Free energy of the spin-½ Heisenberg ferromagnet in a field on the honeycomb lattice at T = 4

The infinite honeycomb lattice has sites A and B in each cell (x,y). The bonds are A–B, A–B(−1,0), A–B(0,−1) and their translates, where a bare letter means cell 0. Each site has Pauli matrices σ = (X, Y, Z), and H is the sum of −σᵢ·σⱼ over bonds and −4 Zᵢ over sites. Bound f = −T ln tr e^(−H/T) per site.

Bounds are rounded outwards (lower ones down, upper ones up). Gaps and their scale Δ come from the printed numbers, and Δ is rounded up.

Cover the lattice with copies of a tile of N sites. The product of their Gibbs states gives Nf ≤ −T ln tr e^(−H_tile/T) + ⟨cut bonds⟩ (Gibbs–Bogoliubov). For a lower bound, put bonds related by H's symmetries in one class, and divide each coupling in the tile by the share of its class that the tiles keep. H is then the mean of that tiling's symmetric images, and as f is concave in H, Nf is at least the scaled tile's free energy.

The tile 1 = A, 2 = B has these levels, with Sᶻ = ΣZᵢ/2.
total spin 0: 3
total spin 1: −1
These are without the field, which adds −8 Sᶻ.
The trace is e^(9/4) + e^(1/4) + e^(−3/4) + e^(−7/4) ≈ 11.418, and the cut bonds add −1.3308, so f ≤ −5.5357. Scaling 1–2 by 3 makes the trace e^(11/4) + e^(3/4) + e^(−5/4) + e^(−9/4) ≈ 18.152, so f ≥ −5.7976.

The tile 1 = B(0,−1), 2 = A, 3 = B, 4 = A(0,1), repeated by (1,0) and (0,2), has these levels.
total spin 0: 3 − 2√3, 3 + 2√3
total spin 1: 1 − 2√2, 1, 1 + 2√2
total spin 2: −3
These are without the field, which adds −8 Sᶻ.
The trace is e^(19/4) + e^(11/4) + e^(2.46) + e^(7/4) + e^(1.04) + … ≈ 158.367, and the cut bonds add −2.08985, so f ≤ −5.5873. Scaling 1–2, 2–3, 3–4 by 2 makes the trace e^(11/2) + e^(7/2) + e^(2.91) + 2e^(3/2) + e^(0.91) + … ≈ 311.97, so f ≥ −5.7430.

The tile 1 = B, 2 = A(1,0), 3 = B(1,0), 4 = A(0,1), 5 = B(0,1), 6 = A(1,1), repeated by (3,0) and (1,1), has these levels.
total spin 0: 4 − 2√13, 2 (×2), 6, 4 + 2√13
total spin 1: 1 − √17 (×2), −2, 4 − 2√5, 4 (×2), 1 + √17 (×2), 4 + 2√5
total spin 2: −4 (×2), 0 (×2), 2
total spin 3: −6
These are without the field, which adds −8 Sᶻ.
The trace is e^(15/2) + e^(11/2) + 2e^(5) + 2e^(4) + 2e^(7/2) + … ≈ 2676, and the cut bonds add −2.245, so f ≤ −5.6355. Scaling 1–2, 2–3, 1–4, 4–5, 3–6, 5–6 by 3/2 makes the trace e^(33/4) + e^(25/4) + 2e^(11/2) + e^(17/4) + 2e^(4) + … ≈ 5243, so f ≥ −5.7098.

These are the bounds from the most compact tiles found, with times that leave out that search.
N | bonds kept | f ≥ | f ≤ | time
2 | 1 of 3 | −5.7976 | −5.5357 | 0.02 s
4 | 3 of 6 | −5.7430 | −5.5873 | 0.02 s
6 | 6 of 9 | −5.7098 | −5.6355 | 0.04 s
10 | 11 of 15 | −5.7035 | −5.6452 | 0.3 s

Now order the sites by y, then x, then letter. Give each a shield, a few earlier sites, and let h be its bonds to earlier sites plus its field. By strong subadditivity, f is at least the mean over sites of ⟨h⟩ − T[S(site and shield) − S(shield)]. Each term alone is at least −T ln λmax(R), where R is e^(−h/T) traced over the site.
A has the earlier neighbours B(−1,0), B(0,−1), and R has eigenvalues 2.530, 3.086, 3.612, 4.867. Its shield then grows by B(1,−1), B(2,−1), B(3,−1).
B has the earlier neighbour A, and R has eigenvalues 2.742, 3.857. Its shield then grows by B(1,−1), B(−1,0), B(2,−1), B(3,−1).
So −2 ln(4.867 × 3.857) gives f ≥ −5.87. The Markov entropy decomposition instead minimizes that mean over density matrices that agree wherever their images under H's symmetries overlap, with shields grown to k sites. Its gap to the best tiling's f ≤ −5.6452 is given relative to Δ = 2.91, the most that the best lower bound lets f lie below −T ln 2.
k | unknown averages | f ≥ | gap/Δ | time
1 | 8 | −5.6978 | 1.8% | 0.1 s
2 | 14 | −5.6841 | 1.3% | 0.1 s
3 | 35 | −5.6816 | 1.3% | 0.2 s
4 | 211 | −5.6816 | 1.3% | 1 s
5 | 883 | −5.6816 | 1.3% | 7 s

These are some uncertified averages in the density matrices that attain those bounds, with a dash where none of them holds the sites.
average | k = 1 | k = 2 | k = 5
⟨XX⟩ on A, B | 0.052 | 0.042 | 0.039
⟨ZZ⟩ on A, B | 0.813 | 0.824 | 0.826
⟨Z⟩ on A | 0.896 | 0.903 | 0.905
⟨ZZ⟩ on B(−1,0), B(0,−1) | 0.811 | 0.818 | 0.819
⟨ZZ⟩ on A, B(1,−1) | – | 0.817 | 0.818

For comparison, the high-temperature series −T ln 2 − (41/4)T⁻¹ − (45/2)T⁻² + (17/24)T⁻³ is no bound. It is set beside the bounds on f here.
T | k = 4 ≥ | tiles ≤ | series
16 | −11.815 | −11.780 | −11.819
8 | −7.093 | −7.039 | −7.177
4 | −5.682 | −5.645 | −6.730
2 | −5.507 | −5.501 | −12.048
1 | −5.501 | −5.499 | −32.735